The monomer–dimer gas on a three-dimensional net with coordination 6 and 8

The infinite net has sites A and B in each cell (r₁,r₂,r₃). The bonds are A–A(1,0,0), A–A(1,0,−1), A–B, A–B(0,−1,0), A–B(0,0,−1), A–B(0,−1,−1), B–B(1,0,0) and their translates, where a bare letter means cell 0. Dimers cover bonds, no two sharing a site, with activity z = 1/2. Bound the pressure p = lim (ln Z)/N per site.

Bounds are rounded outwards (lower ones down, upper ones up), and the gaps between them come from the printed numbers.

By Heilmann–Lieb the matching polynomial's roots are real, with squares x ≤ 4(8 − 1) = 28. So p is the mean of g(x) = ½ ln(1 + (1/2)x), whose derivatives alternate in sign. By Godsil, ⟨xᵏ⟩ counts closed walks of length 2k on the tree of self-avoiding paths.

From A, the paths of 1, 2, … steps number 8, 48, 288, 1704, 10072, and the closed walks of 2, 4, … steps 8, 8² + 4×7 + 4×5 = 112, 8³ + 2×8×48 + 4×7² + 4×5² + 288 = 1864, then 33848 and 648072.
From B, the paths of 1, 2, … steps number 6, 38, 238, 1398, 8302, and the closed walks of 2, 4, … steps 6, 6² + 4×7 + 2×5 = 74, 6³ + 2×6×38 + 4×7² + 2×5² + 238 = 1156, then 20266 and 379852.
With 13 rings of 4 bonds per cell, the mean first departs from that on the tree of all non-reversing paths at k = 4: 27109 − 8×13/2 = 27057.

For k = 0, 1, …, the moments mₖ = ⟨xᵏ⟩ begin 1, 7, 93, 1510, 27057, 513962, 10146318, 205845108. The means of (28 − x)xᵏ begin 21, 103, 1094, 15223, 243634, 4244618.

A Gauss, Radau or Lobatto rule replaces the spectrum by a few weighted nodes with the same moments up to order K, fixing none, one or both ends of x's range as nodes. The others are the roots of a polynomial that is orthogonal under the weight which vanishes at those ends. The rule integrates a Hermite interpolant of g, whose remainder has one sign, so rules with a node at 0 give lower bounds and the others upper bounds.
K = 1: Lobatto gives (3/4) g(0) + (1/4) g(28), so p ≥ 0.338.
   Gauss gives g(7), so p ≤ 0.753.
K = 2: Radau gives (44/93) g(0) + (49/93) g(93/7), so p ≥ 0.535.
   Radau gives (441/485) g(103/21) + (44/485) g(28) ≈ 0.5633 + 0.1228, so p ≤ 0.687.
K = 3: Lobatto gives 0.4037 g(0) + 0.5580 g(1094/103) + 0.03833 g(28) ≈ 0 + 0.5140 + 0.0519, so p ≥ 0.565.
   Gauss, from the roots of 44x² − 859x + 1921, gives 0.6922 g(2.576) + 0.3078 g(16.95) ≈ 0.2865 + 0.3461, so p ≤ 0.633.
K = 4: Radau, from the roots of 1921x² − 48969x + 236201, gives 0.3051 g(0) + 0.4952 g(6.461) + 0.1997 g(19.03) ≈ 0 + 0.357 + 0.235, so p ≥ 0.592.
   Radau, from the roots of 12365x² − 207001x + 371133, gives 0.62602 g(2.0420) + 0.35710 g(14.699) + 0.01688 g(28) ≈ 0.22023 + 0.37892 + 0.02286, so p ≤ 0.623.
K = 5: Lobatto, from the roots of 371133x² − 8440340x + 34795867, gives 0.27443 g(0) + 0.47445 g(5.409) + 0.24352 g(17.33) + 0.0075994 g(28) ≈ 0 + 0.311 + 0.276 + 0.010, so p ≥ 0.597.
   Gauss, from the roots of 72071x³ − 2273075x² + 17371292x − 19030279, gives 0.50647 g(1.311) + 0.35478 g(9.914) + 0.13875 g(20.31) ≈ 0.128 + 0.317 + 0.167, so p ≤ 0.612.

Gaps are relative to the last row's midpoint, p ≈ 0.605.
K | p ≥ | p ≤ | gap/p
6 | 0.6023 | 0.6094 | 1.2%
7 | 0.6034 | 0.6070 | 0.60%
8 | 0.6046 | 0.6065 | 0.31%
9 | 0.60494 | 0.60585 | 0.15%
These rules and 9 exact moments took 1 s. The Mayer series begins 7/4 − 93/16 + 755/24 − 27057/128 ≈ −184.0, with growing terms. Over a range of z, K = 8 gives:
z | p ≥ | p ≤
1/8 | 0.268905 | 0.268919
1/4 | 0.41660 | 0.41682
1/2 | 0.6046 | 0.6065
1 | 0.8272 | 0.8354
2 | 1.075 | 1.100
5 | 1.427 | 1.494

The covered share of the sites is ρ = ⟨zx/(1 + zx)⟩. Its derivatives in x alternate too, and the rules without the top node are Padé approximants. These are the first few.
ρ ≤ 7z/(1 + 7z) ≤ 0.7778
ρ ≥ 49z/(7 + 93z) ≥ 0.4579
ρ ≤ (308z + 1921z²)/(44 + 859z + 1921z²) ≤ 0.6651
ρ ≥ (13447z + 164130z²)/(1921 + 48969z + 236201z²) ≥ 0.5588
ρ ≤ (504497z + 9208922z² + 19030279z³)/(72071 + 2273075z + 17371292z² + 19030279z³) ≤ 0.6221
K = 9 gives 0.5975 ≤ ρ ≤ 0.6027. The Bethe approximation, which ignores rings, gives p ≈ 0.60494, and that is not excluded by the bounds.